Quantum free energy of two coupled double wells at T = 1/2

With ħ and Boltzmann's constant 1, H = (p_x² + p_y²)/2 + V on the whole plane, and V = −(1/4)x² − (1/4)xy − (1/4)y² + x⁴ + y⁴. Bound F = −T ln Z, where Z = tr e^(−H/T).

Bounds are rounded outwards (lower ones down, upper ones up), and the gaps between them come from the printed numbers, unless stated otherwise.

Take a Gaussian state centred at 0 with covariances [3/10, 0; 0, 3/10] in position and [11/12, 0; 0, 11/12] in momentum. By Wick, ⟨x⁴⟩ = 27/100, ⟨y⁴⟩ = 27/100, ⟨x²⟩ = 3/10, ⟨xy⟩ = 0 and ⟨y²⟩ = 3/10, so ⟨H⟩ = 11/12 + 27/100 + 27/100 − 3/40 − 3/40 = 98/75. The covariances' product has eigenvalues (n + ½)² = 11/40, 11/40, and those Bose occupations give the entropy S = Σ[(n + 1)ln(n + 1) − n ln n] ≈ 0.2306. Any state has ⟨H⟩ − TS ≥ F (Gibbs–Bogoliubov), so F ≤ 1.1914.

Oscillator states |n,m⟩ of frequencies 7/4 and 7/4 have ⟨H⟩ = (24/49)n² + (24/49)m² + (479/392)n + (479/392)m + 479/392, whose lowest values are 1.222, 2.934, 2.934, 4.645, 5.625, 5.625. By Peierls's inequality their Boltzmann factors sum to at most Z, so all those with n, m ≤ 17 together give F ≤ 1.1898.

From below, V = (3/4)x² − (1/4)xy + (3/4)y² − 1/2 + P with P = (x² − 1/2)² + (y² − 1/2)² ≥ 0. Dropping P lowers every level, and leaves a harmonic well with floor −1/2, Hessian [3/2, −1/4; −1/4, 3/2] and ω² = 5/4, 7/4. The floor plus Σ T ln(2 sinh(ω/2T)), about −0.5000 + 0.5025 + 0.6246, gives F ≥ 0.6271.

Golden–Thompson, tr e^(A+B) ≤ tr e^A e^B, puts F above its classical value: Z ≤ (T/2π) ∫e^(−V/T). The first factor is 0.079577, and interval arithmetic puts the integral at most 3.0343, so F ≥ 0.7105.

Jensen's inequality for paths about their centroid (Feynman–Hibbs) smears V with variance 1/(12T) = 1/6 into x⁴ + y⁴ + (3/4)x² − (1/4)xy + (3/4)y² + 1/12. The same formula then bounds Z from below, with an integral of at least 1.09335, so F ≤ 1.2209.

Another split, picked for its gap in a larger basis, is V = (37/12)x² − (1/4)xy + (37/12)y² − 50/9 + P with P = (x² − 5/3)² + (y² − 5/3)². Now keep P, and let Π project on the harmonic well's states of few quanta. The levels of ΠHΠ bound F from above. Replacing P by the smaller PΠ(ΠPΠ)⁻¹ΠP (Bazley–Fox) bounds it from below, and changes only finitely many harmonic levels, so the rest sum exactly. Gaps are relative to the estimated mean energy above V's minimum, Δ ≈ 1.38.
quanta | states | F ≥ | F ≤ | gap/Δ | time
1 | 3 | 0.656 | 1.346 | 50% | <0.01 s
2 | 6 | 1.119 | 1.170 | 3.7% | <0.01 s
4 | 15 | 1.1445 | 1.1500 | 0.40% | <0.01 s
6 | 28 | 1.14628 | 1.14679 | 0.037% | <0.01 s
8 | 45 | 1.146404 | 1.146478 | 0.0054% | 0.01 s
12 | 91 | 1.1464239 | 1.1464252 | 9.4×10⁻⁵% | 0.03 s
16 | 153 | 1.1464242 | 1.1464243 | 7.2×10⁻⁶% | 0.06 s
With 15 states the first levels lie in [1.185, 1.188], [2.70, 2.76], [2.86, 2.91], [4.37, 4.44], [4.99, 5.11], [5.02, 5.12]. With the first split, 45 states would leave an unrounded gap of 0.33% of Δ.

These are the bounds on F over a range of temperatures, with each simple method's parameters chosen anew.
T | harmonic: F ≥ | classical: F ≥ | 153 states | Gaussian: F ≤ | Peierls: F ≤ | Hibbs: F ≤
1 | 0.068 | 0.465 | [0.784, 0.785] | 0.876 | 0.859 | 0.807
1/2 | 0.627 | 0.710 | [1.146, 1.147] | 1.192 | 1.190 | 1.221
1/4 | 0.721 | 0.582 | [1.185, 1.186] | 1.222 | 1.223 | 1.531
1/8 | 0.728 | 0.394 | [1.185, 1.186] | 1.222 | 1.222 | 3.107